Conditions for an energy difference from 2-RDM bounds: one C=C bond and one C–H σ bond of vinylcyclopropane with its H6–C1–C2–C3 dihedral at 95°

Vinylcyclopropane (C₅H₈, SMILES C=CC1CC1, with its heavy atoms numbered from the left), turned about its C1–C2 bond so that the dihedral H6–C1–C2–C3 is 95° (from 180°). Bond lengths in Å: C1–C2 1.32; C1–H6 1.08. We keep 6 electrons in 6 localized RHF/6-31G orbitals, and freeze the other 32. Filled in the mean field: 1 = σ(C1–C2), 2 = σ(C1–H6), 3 = π(C1–C2). Empty: 4 = π*(C1–C2), 5 = σ*(C1–H6), 6 = σ*(C1–C2).

H = Σ h_pq E_pq + ½ Σ (pq|rs)(E_pq E_rs − δ_qr E_ps), where E_pq = a_p†a_q + b_p†b_q, and a and b annihilate up and down electrons. Our bounds are for this finite model, defined by these rounded integrals, with h_pq = h_qp, (pq|rs) = (qp|rs) = (rs|pq) and all others zero. Repulsion integrals under 10 were replaced by their mean field. All energies are in millihartree.
h11 = −3391, h22 = −2883, h33 = −2453, h44 = −2251, h55 = −2018, h66 = −2085, h12 = −123, h13 = 21, h15 = −53, h16 = −193, h23 = 63, h24 = 31, h25 = −328, h26 = −74, h34 = −213, h35 = 36, h45 = −65, h46 = 4, h56 = −51
(11|11) = 763, (11|22) = 410, (11|33) = 500, (11|44) = 523, (11|55) = 419, (11|66) = 684, (22|22) = 678, (22|33) = 391, (22|44) = 368, (22|55) = 638, (22|66) = 427, (33|33) = 439, (33|44) = 446, (33|55) = 386, (33|66) = 487, (44|44) = 500, (44|55) = 366, (44|66) = 524, (55|55) = 648, (55|66) = 435, (66|66) = 667
(12|12) = 16, (13|13) = 55, (14|14) = 31, (15|15) = 19, (16|16) = 145, (23|23) = 24, (24|24) = 21, (25|25) = 159, (26|26) = 22, (34|34) = 126, (35|35) = 15, (36|36) = 27, (45|45) = 14, (46|46) = 40, (56|56) = 22
(11|25) = 103, (11|26) = 34, (11|35) = −13, (11|45) = −13, (22|12) = 24, (22|13) = −10, (22|15) = 27, (22|16) = 85, (22|24) = −31, (22|34) = 104, (22|45) = −11, (33|16) = 18, (33|25) = 77, (33|26) = 15, (33|34) = 25, (33|45) = −10, (44|16) = −28, (44|25) = 75, (44|26) = 19, (44|34) = −33, (44|45) = −13, (55|12) = 16, (55|15) = 20, (55|16) = 91, (55|24) = −28, (55|25) = −14, (55|34) = 102, (55|45) = −12, (66|25) = 108, (66|26) = 25, (66|45) = −17
(12|15) = 16, (12|16) = 13, (12|26) = 12, (12|34) = 10, (12|56) = 14, (13|23) = 14, (13|24) = 16, (13|45) = 10, (13|46) = 42, (14|36) = 27, (15|26) = 12, (15|56) = 18, (16|24) = −10, (16|25) = 37, (16|34) = 102, (23|24) = 20, (23|25) = 10, (23|35) = 16, (23|36) = 10, (23|45) = 14, (24|34) = −11, (24|35) = 13, (24|45) = 14, (24|46) = 11, (25|34) = 33, (26|34) = −11, (26|56) = 18, (35|45) = 13

Let Δ be the energy of the lowest triplet with 6 electrons less that of the lowest singlet with 6, which is a spin gap within these orbitals. The difference of two lower bounds only estimates Δ. A rigorous window takes each lower bound against the other state's upper bound, so its width is the sum of the two gaps. Which conditions narrow it? The variational 2-RDM (two-electron reduced density matrix) lower bound, or bootstrap, is a semidefinite program. Its unknowns are the one- and two-body moments (expectation values), and it minimizes ⟨H⟩ under conditions that the true state meets. The moments that it finds, the minimizer, need not be those of any state. They can be taken real, and averaged over spin rotations. For an open shell, averaging over rotations makes the program smaller but the bound weaker. We start with the sum rules ⟨N⟩ = 6, ⟨E_pq N⟩ = 6⟨E_pq⟩ and ⟨S²⟩ = 0 for the singlet, or ⟨N⟩ = 6, ⟨E_pq N⟩ = 6⟨E_pq⟩ and ⟨S²⟩ = 2 for the triplet, and with ⟨O†O⟩ ≥ 0 for every O that removes two electrons (the P condition), adds two (Q) or moves one (G). At each step we try further conditions, going on to larger ones, up to a limit, if none gains much. We shortlist them by their results, and from that list keep for both states the cheapest that narrows the window at least half as much as the best. Where a cost differs between the states we give the larger.

For orbital 1, say, α1 = a1†a1, β1 = b1†b1, α1′ = 1 − α1, n1 = E11, m1 = 2 − n1, q1 = n1 − 1, S1 is its spin, and s1 and d1 project on single and double occupation. Numbers are computed in floating point unless they are called proved. Proved bounds are rounded outwards. Unproved energies and gains can be off by 1 in their last digit, as we round them so that they add up. Working uses the printed numbers, an expectation value given without working uses the unrounded moments, and a 0 may be a small number rounded.

The upper bounds come from trial states. Their main configurations are given as the number of electrons in each orbital, with their weights rounded down.
With 6 electrons, the lowest singlet eigenvector is at −10633.715, with 222000 91.6%, 220200 5.2%, 202020 0.79%, 121101 0.75%, 221100 0.35%, 220110 0.28%.
With 6 electrons, the lowest triplet eigenvector is at −10525.165, with 221100 88.5%, 221010 5.4%, 212100 3.1%, 212010 0.73%, 201120 0.71%, 021102 0.27%.
They put Δ at 108.550.

Step 1. P, Q and G leave gaps of 5.288 and 10.873. So the difference of the two lower bounds has an error of −5.585, and the window on Δ has width 16.161.

We look at the singlet. We show a few of the moments, rounded, in units of 10⁻⁴. We mostly pick ones that differ a lot from the trial state's, or that a test below depends on.
moment | meaning | trial state | minimizer
d6 | σ*(C1–C2) doubly occupied | 30 | 44
m3 | holes in π(C1–C2) | 1279 | 1391
n4 | electrons in π*(C1–C2) | 1263 | 1372
m3n4 | holes in π(C1–C2) times electrons in π*(C1–C2) | 2341 | 2567
S4·S6 | spin correlation of π*(C1–C2) and σ*(C1–C2) | −41 | −51
E52² | a pair from σ(C1–H6) to σ*(C1–H6) | −1833 | −1992
E41E63 | electrons from σ(C1–C2) to π*(C1–C2) and from π(C1–C2) to σ*(C1–C2) | −84 | −174
Against the trial state, the minimizer changes the terms of H that move no electrons by +7.98. Among the others, it saves most on moving a pair from σ(C1–H6) to σ*(C1–H6) (−2.54), then two electrons from σ(C1–C2) and π(C1–C2) to π*(C1–C2) and σ*(C1–C2) (−2.10), then a pair from σ(C1–C2) to σ*(C1–C2) (−2.06).
With K = n4 + n5 + n6 electrons excited, ⟨K(K − 1)⟩/⟨K⟩ would be 1 for double excitations alone. It is 1.03 in the trial state and 1.21 in the minimizer, whose excitations come in larger bunches.

To find the numbered tests, we scan thousands of simple inequalities at the minimizer, and pick a few that it breaks, favouring short ones with a large estimated gain.

(1) The spin of σ*(C1–C2) can't pair fully with σ(C1–C2) and π*(C1–C2) at once. They have spin j ≤ 1, and its product with a spin ½ is at least −(j + 1)/2. So S6·(S1 + S4) ≥ −s6.
⟨s6 + S1·S6 + S4·S6⟩ = 77 + (−44) + (−51) = −18, which is impossible. The trial state gives 7. Mixing in 18/25 ≈ 72% of the trial state would repair it, so alone it can close at most that much of the gap.

We look at the triplet.
moment | meaning | trial state | minimizer
q3 | excess electrons in π(C1–C2) | 406 | 572
q4 | excess electrons in π*(C1–C2) | −620 | −807
m2n5 | holes in σ(C1–H6) times electrons in σ*(C1–H6) | 393 | 564
S3·S5 | spin correlation of π(C1–C2) and σ*(C1–H6) | 130 | 179
E52² | a pair from σ(C1–H6) to σ*(C1–H6) | −1606 | −1979
Against the trial state, the minimizer changes the terms of H that move no electrons by +11.16. Among the others, it saves most on moving a pair from σ(C1–H6) to σ*(C1–H6) (−5.94), then two electrons from σ(C1–C2) and π(C1–C2) to π*(C1–C2) and σ*(C1–C2) (−3.92), then a pair from σ(C1–C2) to σ*(C1–C2) (−3.70).

(2) The spin of π(C1–C2) can couple to σ*(C1–H6) only while that holds one electron, and S3·S5 is −¾ in a singlet and ¼ in a triplet. So S3·S5 ≤ ¼ s5.
⟨¼ s5 − S3·S5⟩ = ¼(658) − 179 = −14.5, which is impossible. The trial state gives 33. So alone it can close at most 14.5/47.5 ≈ 31% of the gap.

Erdahl's T1 condition is ⟨O†O + OO†⟩ ≥ 0 for any sum O of products of three annihilators. The three-body terms cancel.
(3) This tests the amplitude for moving an electron from σ(C1–H6) to π(C1–C2) with the T1 operators u = a2a3b5, v = a2b3a5 and w = a2b2a5, writing (u,v) for ⟨u†v + vu†⟩.
(u,u) = ⟨α2α3β5 + α2′α3′β5′⟩ = ⟨α2′ − α2′α3 − α2′β5 + α3β5⟩ = 326 − 249 − 148 + 182 = 111
(v,v) = ⟨α2β3α5 + α2′β3′α5′⟩ = ⟨α2′ − α2′β3 − α2′α5 + β3α5⟩ = 326 − 274 − 134 + 182 = 100
(w,w) = ⟨α2β2α5 + α2′β2′α5′⟩ = ⟨α5 + α2′β2′ − α2′α5 − β2′α5⟩ = 446 + 118 − 134 − 148 = 282
(u,v) = ⟨−a3†b5†b3a5⟩ = 120
(u,w) = ⟨−a3†b5†b2a5⟩ = 46
(v,w) = ⟨−b3†b2α2′ + b3†b2α5⟩ = −13 + (−75) = −88
For O = 2u − 2v − w, (O,O) = 4(111) + 4(100) + 282 − 8(120) − 4(46) + 4(−88) = −370, which is impossible. The trial state gives 133.

T2 is like T1, but for products of a creator followed by two annihilators. T2′ extends T2 by letting each of its two squares add its own single annihilators, on any of the same orbitals, to O. Braces limit O to some orbitals. Three sets in braces give the orbitals for each of O's three factors. Doublet or quartet limits O to that spin. We can ask that a few orbitals have a positive reduced density matrix, with only the electron numbers and spins that the other orbitals can complete. Its higher moments are new unknowns, shared with any other condition on those orbitals.
A condition's cost is its number of Lagrange multipliers: one for an equation or inequality, and r(r + 1)/2 for each spin block with r rows, which makes 2034 for P, Q and G. Its gain is the rise in the bound when we add it and solve again.
To search for good orbitals for a type of condition, we estimate the gains of many choices for one state, solve with up to three of the most promising, and list the best for that state. Other candidates may just take the orbitals of a numbered test. In all we solve with 20 conditions, and list 10.
condition | cost | singlet's gain | triplet's gain | error | width
(1) alone | 1 | 0.196 | 0.000 | −5.781 | 15.965
(2) alone | 1 | 0.000 | 0.084 | −5.501 | 16.077
(3) with any coefficients | 6 | 0.000 | 0.482 | −5.103 | 15.679
density matrix of {3,5} | 15 | 0.000 | 0.229 | −5.356 | 15.932
quartet T1 on {1,2,3,4,6} | 55 | 0.418 | 0.012 | −5.991 | 15.731
(1) for every choice of orbitals | 60 | 0.279 | 0.000 | −5.864 | 15.882
density matrix of {1,4,6} | 105 | 0.365 | 0.377 | −5.573 | 15.419
density matrix of {2,3,5} | 105 | 0.393 | 1.291 | −4.687 | 14.477
T2′ on {3,4}†{1}{1,6} | 108 | 0.085 | 0.515 | −5.155 | 15.561
T1 on {2,3,4,5} | 220 | 1.167 | 2.494 | −4.258 | 12.500
We keep T1 on {2,3,4,5}, and the gaps become 4.121 and 8.379.

Step 2. The triplet has the larger gap.
moment | meaning | trial state | minimizer
d6 | σ*(C1–C2) doubly occupied | 31 | 70
m1m2 | holes in σ(C1–C2) times holes in σ(C1–H6) | 17 | 114
m1n6 | holes in σ(C1–C2) times electrons in σ*(C1–C2) | 173 | 306
E61² | a pair from σ(C1–C2) to σ*(C1–C2) | −1098 | −1384
E31E64 | electrons from σ(C1–C2) to π(C1–C2) and from π*(C1–C2) to σ*(C1–C2) | −427 | −651

The negative eigenvalues of the whole T1 matrix, over spin orbitals, add up to −918 in those units, with most weight on products of the orbitals 146 (11%), 136 (10%), 256 (9%) and 156 (6%). Those of T2 add up to −4064, led by 6†16 (4%), 1†16 (4%), 4†16 (4%) and 3†16 (3%).

(4) This tests the amplitude for moving two electrons from σ(C1–C2) and π*(C1–C2) to π(C1–C2) and σ*(C1–C2) with the T1 operators u = a1b3a6, v = a1a3b3 and w = a1b1a4.
(u,u) = ⟨α1β3α6 + α1′β3′α6′⟩ = ⟨α1′ − α1′β3 − α1′α6 + β3α6⟩ = 89 − 59 − 82 + 53 = 1
(v,v) = ⟨α1α3β3 + α1′α3′β3′⟩ = ⟨α1′ − α1′α3 − α1′β3 + α3β3⟩ = 89 − 54 − 59 + 430 = 406
(w,w) = ⟨α1β1α4 + α1′β1′α4′⟩ = ⟨α4 + α1′β1′ − α1′α4 − β1′α4⟩ = 4669 + 70 − 39 − 48 = 4652
(u,v) = ⟨a6†a3α1′ − a6†a3β3⟩ = 4 − 57 = −53
(u,w) = ⟨a6†b3†b1a4⟩ = −212
(v,w) = ⟨−a3†b3†b1a4⟩ = −1
For O = 19u + 2v + w, (O,O) = 361(1) + 4(406) + 4652 + 76(−53) + 38(−212) + 4(−1) = −5451, which is impossible. The trial state gives 3312. So alone it can close at most 5451/8763 ≈ 62% of the gap.

(5) This tests the amplitude for moving two electrons from σ(C1–C2) and π*(C1–C2) to π(C1–C2) and σ*(C1–C2) with the T2 operators u = b6†a1a6, v = b3†a4a6 and w = b4†a3a6.
(u,u) = ⟨α1α6β6′ + α1′α6′β6⟩ = ⟨α6 − α1′α6 + α1′β6 − α6β6⟩ = 85 − 82 + 71 − 70 = 4
(v,v) = ⟨β3′α4α6 + β3α4′α6′⟩ = ⟨β3 − β3α4 − β3α6 + α4α6⟩ = 5211 − 1669 − 53 + 39 = 3528
(w,w) = ⟨α3β4′α6 + α3′β4α6′⟩ = ⟨β4 − α3β4 + α3α6 − β4α6⟩ = 4669 − 1669 + 53 − 42 = 3011
(u,v) = ⟨−a4†b6†b3a1⟩ = 179
(u,w) = ⟨−a3†b6†b4a1⟩ = 212
(v,w) = ⟨−a4†b4†b3a3⟩ = 22
For O = 20u − v − w, (O,O) = 400(4) + 3528 + 3011 − 40(179) − 40(212) + 2(22) = −7457, which is impossible. The trial state gives 5232.

We solve with 15 conditions, and list 7.
condition | cost | singlet's gain | triplet's gain | error | width
(4) alone | 1 | 0.000 | 0.390 | −3.868 | 12.110
(5) with any coefficients | 6 | 0.054 | 0.434 | −3.878 | 12.012
density matrix of {1,3,4} | 105 | 0.103 | 0.632 | −3.729 | 11.765
T2′ on {3,4}†{1}{1,6} | 108 | 0.048 | 0.379 | −3.927 | 12.073
quartet T1 | 210 | 0.512 | 0.165 | −4.605 | 11.823
T1 on {1,3,4,6} | 220 | 0.328 | 1.821 | −2.765 | 10.351
doublet T2 on {1,2,3,4}†{6}{1,2,3} | 300 | 0.286 | 0.747 | −3.797 | 11.467
We keep T1 on {1,3,4,6}, and the gaps become 3.793 and 6.558.

Step 3. The triplet has the larger gap.
moment | meaning | trial state | minimizer
m1m2 | holes in σ(C1–C2) times holes in σ(C1–H6) | 17 | 120
m1n5 | holes in σ(C1–C2) times electrons in σ*(C1–H6) | 18 | 116
m2n6 | holes in σ(C1–H6) times electrons in σ*(C1–C2) | 20 | 116
S2·S6 | spin correlation of σ(C1–H6) and σ*(C1–C2) | 2 | 16
E41E63 | electrons from σ(C1–C2) to π*(C1–C2) and from π(C1–C2) to σ*(C1–C2) | −230 | −408

(6) The spin of σ(C1–H6) can couple to σ*(C1–C2) only while that holds one electron. So S2·S6 ≤ ¼ s6.
⟨¼ s6 − S2·S6⟩ = ¼(44) − 16 = −5, which is impossible. The trial state gives 12.2. So alone it can close at most 5/17.2 ≈ 29% of the gap.

(7) This tests the amplitude for moving two electrons from σ(C1–C2) and σ(C1–H6) to π(C1–C2) and π*(C1–C2) with the T1 operators u = a1b2a6, v = a1a2b6 and w = a3b4a6.
(u,u) = ⟨α1β2α6 + α1′β2′α6′⟩ = ⟨α6 + α1′β2′ − α1′α6 − β2′α6⟩ = 75 + 29 − 68 − 34 = 2
(v,v) = ⟨α1α2β6 + α1′α2′β6′⟩ = ⟨β6 + α1′α2′ − α1′β6 − α2′β6⟩ = 75 + 31 − 57 − 34 = 15
(w,w) = ⟨α3β4α6 + α3′β4′α6′⟩ = ⟨1 − α3 − β4 − α6 + α3β4 + α3α6 + β4α6⟩ = 10000 − 5203 − 4675 − 75 + 1668 + 45 + 34 = 1794
(u,v) = ⟨−a2†b6†b2a6⟩ = 11
(u,w) = ⟨a3†b4†b2a1⟩ = −105
(v,w) = 0
For O = 17u − 7v + w, (O,O) = 289(2) + 49(15) + 1794 − 238(11) + 34(−105) − 14(0) = −3081, which is impossible. The trial state gives 4829.

We solve with 27 conditions, and list 11. From a long list like this one we also drop some at random, but never the best of all for that state.
condition | cost | singlet's gain | triplet's gain | error | width
(6) alone | 1 | 0.000 | 0.021 | −2.744 | 10.330
(7) with any coefficients | 6 | 0.000 | 0.065 | −2.700 | 10.286
(6) for every choice of orbitals | 30 | 0.008 | 0.025 | −2.748 | 10.318
T1 on {6}{1,3}{2,4} | 46 | 0.001 | 0.134 | −2.632 | 10.216
quartet T1 on {1,2,3,4,6} | 55 | 0.268 | 0.046 | −2.987 | 10.037
density matrix of {1,3,6} | 105 | 0.248 | 0.017 | −2.996 | 10.086
quartet T1 | 210 | 0.431 | 0.188 | −3.008 | 9.732
T1 on {1,2,5,6} | 220 | 0.423 | 0.727 | −2.461 | 9.201
density matrix of {1,3,4,6} | 860 | 0.674 | 2.051 | −1.388 | 7.626
T1 on {1,2,4,5,6} | 875 | 1.215 | 1.774 | −2.206 | 7.362
T2′ on {2,4,5,6}†{1,6}{1,5,6} | 981 | 0.224 | 0.583 | −2.406 | 9.544
We keep the density matrix of {1,3,4,6}, and the gaps become 3.119 and 4.507.

Step 4. The triplet has the larger gap.
moment | meaning | trial state | minimizer
m1m2 | holes in σ(C1–C2) times holes in σ(C1–H6) | 17 | 123
m1n5 | holes in σ(C1–C2) times electrons in σ*(C1–H6) | 18 | 123
n5n6 | electrons in σ*(C1–H6) times electrons in σ*(C1–C2) | 15 | 113
E52² | a pair from σ(C1–H6) to σ*(C1–H6) | −1606 | −1696
E61² | a pair from σ(C1–C2) to σ*(C1–C2) | −1098 | −1242

We solve with 17 conditions, and list 8.
condition | cost | singlet's gain | triplet's gain | error | width
quartet T1 | 210 | 0.487 | 0.072 | −1.803 | 7.067
T1 on {1,2,5,6} | 220 | 0.231 | 0.355 | −1.264 | 7.040
doublet T2 on {2,4,5}†{1,6}{1,3,6} | 300 | 0.022 | 0.232 | −1.178 | 7.372
T2′ on {1,2,6} | 606 | 0.063 | 0.078 | −1.373 | 7.485
density matrix of {1,2,5,6} | 860 | 1.273 | 1.278 | −1.383 | 5.075
T1 on {1,2,4,5,6} | 875 | 0.850 | 0.994 | −1.244 | 5.782
density matrices of {1,2,5,6} and {1,4,5,6} | 1720 | 1.519 | 1.615 | −1.292 | 4.492
quartet T2 on {1,2,3,4,5,6}†{1,3,5,6}{2,3,5,6} | 1830 | 1.075 | 0.163 | −2.300 | 6.388
We keep the density matrix of {1,2,5,6}, and the gaps become 1.846 and 3.229.

Step 5. The triplet has the larger gap.
moment | meaning | trial state | minimizer
m1 | holes in σ(C1–C2) | 125 | 153
n6 | electrons in σ*(C1–C2) | 118 | 145
m2n6 | holes in σ(C1–H6) times electrons in σ*(C1–C2) | 20 | 51
E54 | an electron from π*(C1–C2) to σ*(C1–H6) | 2361 | 2405
E61² | a pair from σ(C1–C2) to σ*(C1–C2) | −1098 | −1171

We solve with 16 conditions, and list 8.
condition | cost | singlet's gain | triplet's gain | error | width
T2′ on {2,4,5} | 606 | 0.000 | 0.005 | −1.378 | 5.070
density matrix of {1,2,3,4} | 860 | 0.513 | 0.683 | −1.213 | 3.879
T1 on {2,3,4,5,6} | 875 | 0.252 | 0.527 | −1.108 | 4.296
doublet T2 on {1,2,3,4,5,6}†{4,5}{2,3,4} | 2211 | 0.084 | 0.339 | −1.128 | 4.652
T2′ on {1,2,3,4,5}†{2,3}{3,4,5} | 2470 | 0.124 | 0.237 | −1.270 | 4.714
all of T1 | 2695 | 1.045 | 1.980 | −0.448 | 2.050
T2′ on {2,3,4,5} | 2928 | 0.223 | 0.176 | −1.430 | 4.676
T2 on {1,2,3,4,5,6}†{2,3,4}{2,3,4,5} | 4761 | 0.438 | 0.806 | −1.015 | 3.831
We keep all of T1, and the gaps become 0.801 and 1.249.

Step 6. The triplet has the larger gap.
moment | meaning | trial state | minimizer
m1 | holes in σ(C1–C2) | 125 | 134
n5 | electrons in σ*(C1–H6) | 804 | 822
n5n6 | electrons in σ*(C1–H6) times electrons in σ*(C1–C2) | 15 | 29
E54 | an electron from π*(C1–C2) to σ*(C1–H6) | 2361 | 2386
E52² | a pair from σ(C1–H6) to σ*(C1–H6) | −1606 | −1631

We solve with 7 conditions, and list 4.
condition | cost | singlet's gain | triplet's gain | error | width
density matrix of {2,3,4,6} | 860 | 0.138 | 0.184 | −0.402 | 1.728
density matrix of {1,2,3,4} | 860 | 0.144 | 0.247 | −0.345 | 1.659
doublet T2 on {2,3,4,5}†{2,4,5}{2,3,4,5} | 1830 | 0.000 | 0.006 | −0.442 | 2.044
T2′ on {1,2,3,4,5,6}†{3,4,5}{2,3,4,5} | 5919 | 0.002 | 0.071 | −0.379 | 1.977
We keep the density matrix of {1,2,3,4}, and the gaps become 0.657 and 1.002.

For comparison, P, Q and G would leave 0.905 and 2.167 with all of T1 at a cost of 2695, or 0.090 and 0.522 with all of T2′ at a cost of 30201.

For the member of the multiplet with Sz = S, which S₊ annihilates, instead of the average over rotations, P, Q and G alone would cost 5772 and leave an energy gap of 1.870 for the triplet.

For the conditions that we kept, the Lagrange multipliers write H as a constant plus terms with nonnegative expectation values (a sum-of-squares certificate, too long to print). Rounding them and the trial states, checking in exact arithmetic and rounding the result outwards proves −10634.374 ≤ E(singlet) ≤ −10633.715 and −10526.169 ≤ E(triplet) ≤ −10525.165.
So 107.546 ≤ Δ ≤ 109.209.